Order of two Bloch levels at X in a tetragonal lattice with space group P4₂/nnm

A particle in the infinite continuum has H = −∇² + V, with

V = −4 C₁ + 1.5 C₂
C₁ = cos x cos y cos z
C₂ = sin x sin 3z − sin y sin 3z

The coordinates are the phases bᵢ·r of the cell's reciprocal basis, so ∇² = ∂x² + ∂y² + 0.75∂z², with energies in units of ħ²b₁²/2m. Reciprocal vectors G = (h, j, l) have integer entries, and |G|² = h² + j² + 0.75l².

At Bloch vector k = (1/2, 0, 0), sector A is even under (x, y, z) → (x, −y + π, −z + π), and odd under (−x + π, −y + π, z). Sector B is even under (−x, −y, −z), and odd under (−x, y + π, z + π). Bound their lowest levels, E_A and E_B, and Δ = E_B − E_A.

Bounds and percentage ranges are rounded outwards (lower limits down, upper ones up), and each term in a sum's upper bound is rounded up. Percentages, and bounds on Δ for this V, come from the printed numbers.

Term by term V ≥ −(4×1 + 1.5×2) = −7, and subdividing the cell proves V ≥ v = −4.22.

Sector A has symmetrized waves of kinetic energy 0.25, 1, 1.25, …, of which nine are needed.

function | kinetic energy t | mean square
f₁ = cos(x/2) − sin(x/2) | 0.25 | 1
f₂ = cos(x/2) cos(y + z) + sin(x/2) cos(y − z) | 2 | 1/2
f₃ = sin(x/2) cos(y + z) + cos(x/2) cos(y − z) | 2 | 1/2
f₄ = cos(3x/2) cos(y + z) − sin(3x/2) cos(y − z) | 4 | 1/2
f₅ = sin(3x/2) cos(y + z) − cos(3x/2) cos(y − z) | 4 | 1/2
f₆ = cos(x/2) sin 3z − sin(x/2) sin 3z | 7 | 1/2
f₇ = cos(x/2) cos(y + 3z) + sin(x/2) cos(y − 3z) | 8 | 1/2
f₈ = sin(x/2) cos(y + 3z) + cos(x/2) cos(y − 3z) | 8 | 1/2
f₉ = cos(3x/2) sin 3z + sin(3x/2) sin 3z | 9 | 1/2

C₁f₁ = (1/4) f₂ + (1/4) f₃ + (1/4) f₄ − (1/4) f₅
C₂f₁ = −(1/2) f₆ + (1/2) f₇ − (1/2) f₈ + (1/2) f₉
Vf₁ = −f₂ − f₃ − f₄ + f₅ − 0.75 f₆ + 0.75 f₇ − 0.75 f₈ + 0.75 f₉

So f₁ has energy θ = 0.25, and squared couplings (after normalization) w₂ = 1²/2 = 0.5, w₃ = 1²/2 = 0.5, w₄ = 1²/2 = 0.5, w₅ = 1²/2 = 0.5, w₆ = 0.75²/2 = 0.28125, w₇ = 0.75²/2 = 0.28125, w₈ = 0.75²/2 = 0.28125 and w₉ = 0.75²/2 = 0.28125. W = V − v is nonnegative with mean 4.22 in f₁, so Cauchy–Schwarz gives W ≥ |Wf₁⟩⟨Wf₁|/⟨f₁, Wf₁⟩ (Aronszajn). This rank-one term lifts the lowest level of −∇² + v from −3.97 to at least E, for any E between that and the next level, −3.22, at which Σ w/(t + v − E) ≤ 4.22²/(E + 3.97) − 4.22. At E = −3.23 the left side is 1/1.01 + 1/3.01 + 0.28125/6.01 + 0.5625/7.01 + 0.28125/8.01 ≤ 0.991 + 0.333 + 0.047 + 0.081 + 0.036 = 1.488 and the right is at least 19.845, so E_A ≥ −3.23. V averages 0 in f₂, so f₁ + u f₂ has energy (0.25 − u + u²)/(1 + 0.5 u²), and u = 0.5 gives E_A ≤ 0.00.

Sector B starts at t = 1, 1.25, 2, …, of which 13 are needed.

function | t | mean square
g₁ = cos(x/2) cos z | 1 | 1/4
g₂ = cos(x/2) cos y | 1.25 | 1/4
g₃ = cos(3x/2) cos y | 3.25 | 1/4
g₄ = sin(x/2) sin 2z | 3.25 | 1/4
g₅ = cos(x/2) cos(y + 2z) | 4.25 | 1/4
g₆ = cos(x/2) cos(y − 2z) | 4.25 | 1/4
g₇ = sin(3x/2) sin 2z | 5.25 | 1/4
g₈ = cos(3x/2) cos(y + 2z) | 6.25 | 1/4
g₉ = cos(3x/2) cos(y − 2z) | 6.25 | 1/4
g₁₀ = sin(x/2) sin 4z | 12.25 | 1/4
g₁₁ = cos(x/2) cos(y + 4z) | 13.25 | 1/4
g₁₂ = cos(x/2) cos(y − 4z) | 13.25 | 1/4
g₁₃ = sin(3x/2) sin 4z | 14.25 | 1/4

C₁g₁ = (1/4) g₂ + (1/4) g₃ + (1/8) g₅ + (1/8) g₆ + (1/8) g₈ + (1/8) g₉
C₂g₁ = (1/4) g₄ + (1/4) g₅ − (1/4) g₆ + (1/4) g₇ + (1/4) g₁₀ + (1/4) g₁₁ − (1/4) g₁₂ + (1/4) g₁₃
Vg₁ = −g₂ − g₃ + 0.375 g₄ − 0.125 g₅ − 0.875 g₆ + 0.375 g₇ − 0.5 g₈ − 0.5 g₉ + 0.375 g₁₀ + 0.375 g₁₁ − 0.375 g₁₂ + 0.375 g₁₃

Here θ = 1, and w₂ = 1² = 1, w₃ = 1² = 1, w₄ = 0.375² = 0.140625, w₅ = 0.125² = 0.015625, w₆ = 0.875² = 0.765625, w₇ = 0.375² = 0.140625, w₈ = 0.5² = 0.25, w₉ = 0.5² = 0.25, w₁₀ = 0.375² = 0.140625, w₁₁ = 0.375² = 0.140625, w₁₂ = 0.375² = 0.140625 and w₁₃ = 0.375² = 0.140625. Now W has mean 4.22, and E = −2.99 lies between −3.22 and −2.97. The sum is 1/0.02 + 1.140625/2.02 + 0.78125/3.02 + 0.140625/4.02 + 0.5/5.02 + 0.140625/11.02 + 0.28125/12.02 + 0.140625/13.02 ≤ 50.000 + 0.565 + 0.259 + 0.035 + 0.100 + 0.013 + 0.024 + 0.011 = 51.007, against 4.22²/0.23 − 4.22 ≥ 73.207, so E_B ≥ −2.99. V averages 0 in g₂, so g₁ + u g₂ has energy (1 − 2 u + 1.25 u²)/(1 + u²), and u = 0.88 gives E_B ≤ 0.12.

So far −2.99 ≤ Δ ≤ 3.35, which leaves the order open. Now let P project on a sector's n functions of least kinetic energy, listed above or not. Ritz's upper bound ignores the rest. Schur's lower bound keeps the couplings to them, but lowers V to −4.22 among them. Aronszajn's lowers W = V + 4.22 ≥ 0 to WP(PWP)⁻¹PW, and also bounds the second level, which Temple's inequality needs.

sector | n | Ritz (upper) | Schur | Aronszajn | Temple | (upper − best lower)/splitting | time
A | 1 | 0.25 | −3.23 | −3.23 | no bound | 2223% | 4 ms
A | 3 | 0.25 | −2.66 | −2.38 | no bound | 1680% | 4 ms
A | 7 | −0.28 | −1.57 | −1.28 | no bound | 639% | 5 ms
A | 16 | −0.55 | −0.92 | −0.85 | −2.37 | 192% | 6 ms
A | 37 | −0.719 | −0.749 | −0.747 | −0.954 | 18% | 11 ms
A | 85 | −0.7375 | −0.7413 | −0.7411 | −0.7883 | 2.3% | 29 ms
A | 190 | −0.74042 | −0.74062 | −0.74061 | −0.74464 | 0.12% | 0.1 s
B | 1 | 1.00 | −3.27 | −2.99 | no bound | 2549% | 4 ms
B | 4 | 0.12 | −1.87 | −1.52 | no bound | 1048% | 5 ms
B | 9 | −0.19 | −1.19 | −0.96 | −61.32 | 492% | 5 ms
B | 22 | −0.50 | −0.63 | −0.62 | −1.17 | 77% | 8 ms
B | 51 | −0.560 | −0.593 | −0.591 | −0.794 | 20% | 16 ms
B | 117 | −0.5827 | −0.5843 | −0.5842 | −0.6033 | 0.96% | 49 ms
B | 207 | −0.58391 | −0.58403 | −0.58403 | −0.58629 | 0.077% | 0.1 s

Hence 0.15639 ≤ Δ ≤ 0.15670, and A is lower. The table's percentages take the splitting as 0.156545. Among all the levels at this k (uncertified), E_A is shared by bands 1 and 2 and E_B is shared by bands 3 and 4.

First-order perturbation theory gives Δ = 0.75. Second order gives 0.25 − 1/1.75 − 1/3.75 − 0.28125/6.75 − 0.5625/7.75 − 0.28125/8.75 ≈ −0.7345 for A, which is provably too high, by 3.7% to 4.0% of |Δ|. For B it gives 1 − 1/0.25 − 1.140625/2.25 − 0.78125/3.25 − 0.140625/4.25 − 0.5/5.25 − 0.140625/11.25 − 0.28125/12.25 − 0.140625/13.25 ≈ −3.9217, which is provably too low, by 2130% to 2135% of |Δ|.

By Hellmann–Feynman, ⟨C⟩ is a level's slope in that term's amplitude. Every term has mean 0 in f₁ and g₁. The means in the converged states are uncertified, and the last column is proved.

term | mean in state A | in state B | Δ without the term
C₁ | 0.42 | 0.50 | [0.652, 0.653]
C₂ | −0.14 | −0.14 | [0.154, 0.155]